A particle in a polyiamond of 26 triangles

·· ·· ▲A ·· ·· ·· ▲B ·· ··
·· ·· ▼C ▲D ·· ▲E ▼F ▲G ··
▲H ▼I ▲J ▼K ▲L ▼M ▲N ▼O ▲P
▼Q ▲R ▼S ▲T ▼U ▲V ▼W ·· ··
·· ▼X ·· ▼Y ·· ▼Z ·· ·· ··

These equilateral triangles of side 1 are joined along their common edges. Bound the lowest eigenvalue λ₁ of the continuum −∇² with hard walls. Which corners limit the accuracy?

Bounds are rounded outwards (lower ones down, upper ones up), and the tabulated levels μ are rounded down. Gaps come from the printed bounds.

The area is 13√3/2, so Faber–Krahn gives λ₁ ≥ 1.613. Along the three lattice directions, chord lengths ℓ are at most (5, 4, 4) in L; (4, 4, 4) in U; (5, 4, 3) in K. Each chord costs at least π²/ℓ², |∇ψ|² is 2/3 of the three squared derivatives' sum, and no triangle, listed or not, has a smaller Σ1/ℓ² than the first, so λ₁ ≥ (2π²/3)(1/25 + 1/16 + 1/16) ≥ 1.085.

Crouzeix–Raviart functions are linear on each triangle and match only at edge midpoints. Their lowest level μ obeys μu = 16u − 4s, where s sums u over the other edges of an edge's two triangles. By Collatz–Wielandt, the largest s/u for any positive u on the 29 inner edges bounds μ from below:

edge | u | s | s/u ≤
AC | 5 | 16 | 3.200
BF | 11 | 22 + 16 = 38 | 3.455
CD | 16 | 5 + 49 = 54 | 3.375
DK | 49 | 16 + 71 + 83 = 170 | 3.470
EF | 22 | 11 + 47 + 16 = 74 | 3.364
EM | 47 | 22 + 80 + 60 = 162 | 3.447
FG | 16 | 11 + 22 + 22 = 55 | 3.438
GO | 22 | 16 + 41 + 19 = 76 | 3.455
HI | 17 | 13 + 45 = 58 | 3.412
HQ | 13 | 17 + 26 = 43 | 3.308
IJ | 45 | 17 + 71 + 69 = 157 | 3.489
JK | 71 | 49 + 45 + 69 + 83 = 246 | 3.465
JS | 69 | 45 + 71 + 54 + 70 = 240 | 3.479
KL | 83 | 49 + 71 + 80 + 89 = 289 | 3.482
LM | 80 | 47 + 83 + 89 + 60 = 279 | 3.488
LU | 89 | 83 + 80 + 78 + 69 = 310 | 3.484
MN | 60 | 47 + 80 + 41 + 41 = 209 | 3.484
NO | 41 | 22 + 60 + 41 + 19 = 142 | 3.464
NW | 41 | 60 + 41 + 41 = 142 | 3.464
OP | 19 | 22 + 41 = 63 | 3.316
QR | 26 | 13 + 54 + 23 = 90 | 3.462
RS | 54 | 69 + 26 + 23 + 70 = 188 | 3.482
RX | 23 | 26 + 54 = 80 | 3.479
ST | 70 | 69 + 54 + 78 + 43 = 244 | 3.486
TU | 78 | 89 + 70 + 43 + 69 = 271 | 3.475
TY | 43 | 70 + 78 = 148 | 3.442
UV | 69 | 89 + 78 + 41 + 32 = 240 | 3.479
VW | 41 | 41 + 69 + 32 = 142 | 3.464
VZ | 32 | 69 + 41 = 110 | 3.438

So μ ≥ 16 − 4×157/45 = 92/45, from IJ. Liu's bound 1/λ₁ ≤ 1/μ + (0.1893h)² allows for what such functions miss on triangles of side h. With h = 1 it gives λ₁ ≥ 1.904. From above, take a continuous piecewise linear ψ with these values on the lattice with h = 1/2, where dots lie on the wall:

             ·               ·
           ·   ·           ·   ·
         ·   0   ·       ·   2   ·
           ·   1   ·   ·   6   5   ·
     ·   ·   ·   6   ·  10  10   6   ·
   ·   5   9  13  15  16  15   9   3   ·
 ·   4  10  15  19  20  18  11   ·   ·   ·
   ·   6  10  13  15  14  10   ·
     ·   3   ·   6   ·   5   ·
       ·   ·   ·   ·   ·   ·
         ·       ·       ·

With Σψ² = 3852 and Σψψ′ = 9338 over neighbouring pairs, λ₁ ≤ 32(11556 − 9338)/(11556 + 9338) ≤ 3.397. On finer meshes, the same two methods give:

h | edges | μ | lower | upper | gap/upper | time
1/2 | 136 | 2.551 | 2.494 | 3.389 | 26% | 10 ms
1/4 | 584 | 2.748 | 2.731 | 3.070 | 11% | 30 ms
1/8 | 2416 | 2.8317 | 2.827 | 2.962 | 4.6% | 80 ms
1/16 | 9824 | 2.867 | 2.865 | 2.922 | 2.0% | 0.7 s (also bounding λ₂ to λ₅)

The finest mesh also proves λ₂ ≥ ρ = 4.55. For a normalized trial state u of energy Λ < ρ and a field σ with div σ = −Λu, let η² = ∫|σ − ∇u|². Lehmann–Goerisch gives 1/λ₁ ≤ 1/Λ + ρη²/(Λ²(ρ − Λ)).

degree | triangles | η² | lower | upper Λ | gap/upper | time
2 | 104 | 0.106 | 2.69 | 2.97 | 9.4% | 20 ms
4 | 104 | 0.028 | 2.835 | 2.911 | 2.6% | 30 ms
2 | 212, graded | 0.0144 | 2.866 | 2.906 | 1.4% | 30 ms
4 | 320, graded | 0.00013 | 2.89312 | 2.89348 | 0.012% | 80 ms

At a corner of angle θ, ψ grows as r to the power 180°/θ. With degree 4 and no grading, the small triangles that touch singular corners hold these shares of η²:

corner shared by | angle | exponent | share
DEKLM | 300° | 3/5 | 36.4%
TUVYZ | 300° | 3/5 | 26.8%
RSTXY | 300° | 3/5 | 18.7%
CDIJK | 300° | 3/5 | 16.0%
NOPW | 240° | 3/4 | 1.7%
the other three together | – | – | <0.1%

The rest of the mesh holds 0.4%.